A one-dimensional mixture of two Bose gases and one Fermi gas with contact repulsion

Spinless particles fill an infinite line, with ħ = 1, total density 1 and pair potentials λc δ(x − x′). We bound the ground-state energy per particle, E, at λ = 0.05, 0.2, 0.5 and 5.

Species | Density | Mass | c with A | c with B | c with C
A (boson) | 0.2 | 1 | 2 | 2 | 0
B (boson) | 0.3 | 1 | 2 | 2 | 1
C (fermion) | 0.5 | 1 | 0 | 1 | –

Bounds on E and e(γ) are rounded outwards (lower ones down, upper ones up). Gaps come from the printed numbers.

A Lieb–Liniger gas of density n, inverse mass μ and coupling g has the energy density μn³e(γ)/2, with γ = g/(μn). Here e rises from γ at weak coupling to π²/3, and is enclosed from its integral equation, at the unrounded γ. The lowest state of any symmetry is bosonic, so this is a lower bound for any set of species that share μ and g. Split H into such pieces, where the μ's of those that hold a species add to at most its 1/mass, and the g's of those that hold a pair to at most its λc. The pieces' energies add to a lower bound. Like fermions never meet, so their coupling counts as ∞.

λ | Piece | n | μ | g | γ | e(γ) ≥ | Energy
0.05 | AB | 0.5 | 1 | 0.1 | 0.200 | 0.16462 | 0.01029
0.05 | C | 0.5 | 1 | ∞ | ∞ | 3.2898 | 0.20561
So E ≥ 0.2159. Unused coupling: BC 0.05.
0.2 | AB | 0.5 | 1 | 0.4 | 0.800 | 0.5371 | 0.03357
0.2 | C | 0.5 | 1 | ∞ | ∞ | 3.289 | 0.20556
So E ≥ 0.2391. Unused coupling: BC 0.2.
0.5 | AB | 0.5 | 0.85 | 0.5 | 1.18 | 0.7226 | 0.0384
0.5 | BC | 0.8 | 0.145 | 0.5 | 4.31 | 1.646 | 0.0611
0.5 | A | 0.2 | 0.15 | 0.5 | 16.7 | 2.630 | 0.0016
0.5 | C | 0.5 | 0.855 | ∞ | ∞ | 3.289 | 0.1758
So E ≥ 0.276. Unused coupling: AB 0.5.
5 | AB | 0.5 | 0.26 | 5 | 38.5 | 2.973 | 0.0483
5 | BC | 0.8 | 0.74 | 5 | 8.45 | 2.187 | 0.4143
5 | A | 0.2 | 0.74 | 5 | 33.8 | 2.933 | 0.0087
5 | C | 0.5 | 0.26 | ∞ | ∞ | 3.289 | 0.0534
So E ≥ 0.524. Unused coupling: AB 5.

From above, a group of species shares one Lieb–Liniger wavefunction, with μ averaged over its particles and g over its pairs. Groups that overlap are independent, and add the mean field λc n n′ for each two of their species. Separate domains divide the line; n is then the density inside one, and its energy is weighted by its share.

λ | Group | Domain (share) | n | μ | g | γ | e(γ) ≤ | Energy
0.05 | AB | 1 (1) | 0.5 | 1 | 0.1 | 0.200 | 0.1647 | 0.01029
0.05 | C | 1 (1) | 0.5 | 1 | ∞ | ∞ | 3.290 | 0.20563
Mean field adds 0.00750, so E ≤ 0.2235.
0.2 | AB | 1 (1) | 0.5 | 1 | 0.4 | 0.800 | 0.53715 | 0.03357
0.2 | C | 1 (1) | 0.5 | 1 | ∞ | ∞ | 3.2899 | 0.20562
Mean field adds 0.03000, so E ≤ 0.2692.
0.5 | AB | 1 (1) | 0.5 | 1 | 1 | 2.00 | 1.051 | 0.0657
0.5 | C | 1 (1) | 0.5 | 1 | ∞ | ∞ | 3.290 | 0.2056
Mean field adds 0.0750, so E ≤ 0.347.
5 | A | 1 (0.67) | 20/67 | 1 | 10 | 33.5 | 2.931 | 0.0261
5 | C | 1 (0.67) | 50/67 | 1 | ∞ | ∞ | 3.290 | 0.4581
5 | B | 2 (0.33) | 10/11 | 1 | 10 | 11.0 | 2.378 | 0.2948
So E ≤ 0.779.

Method | λ = 0.05 | λ = 0.2 | λ = 0.5 | λ = 5
E ≥, pieces of one species (0.02 s per λ) | 0.2105 | 0.2205 | 0.232 | 0.257
E ≥, pieces of up to two species (0.04 s) | 0.2159 | 0.2391 | 0.276 | 0.524
E ≥, pieces of up to three species (0.03 s) | 0.2159 | 0.2391 | 0.276 | 0.524
E ≤, all independent | 0.2241 | 0.2746 | 0.368 | 1.608
E ≤, one group | 1.6450 | 1.6450 | 1.645 | 1.645
E ≤, all apart | 0.3615 | 0.5273 | 0.716 | 1.370
E ≤, best grouping | 0.2235 | 0.2692 | 0.347 | 0.779
best gap/upper bound | 3.4% | 11% | 20% | 33%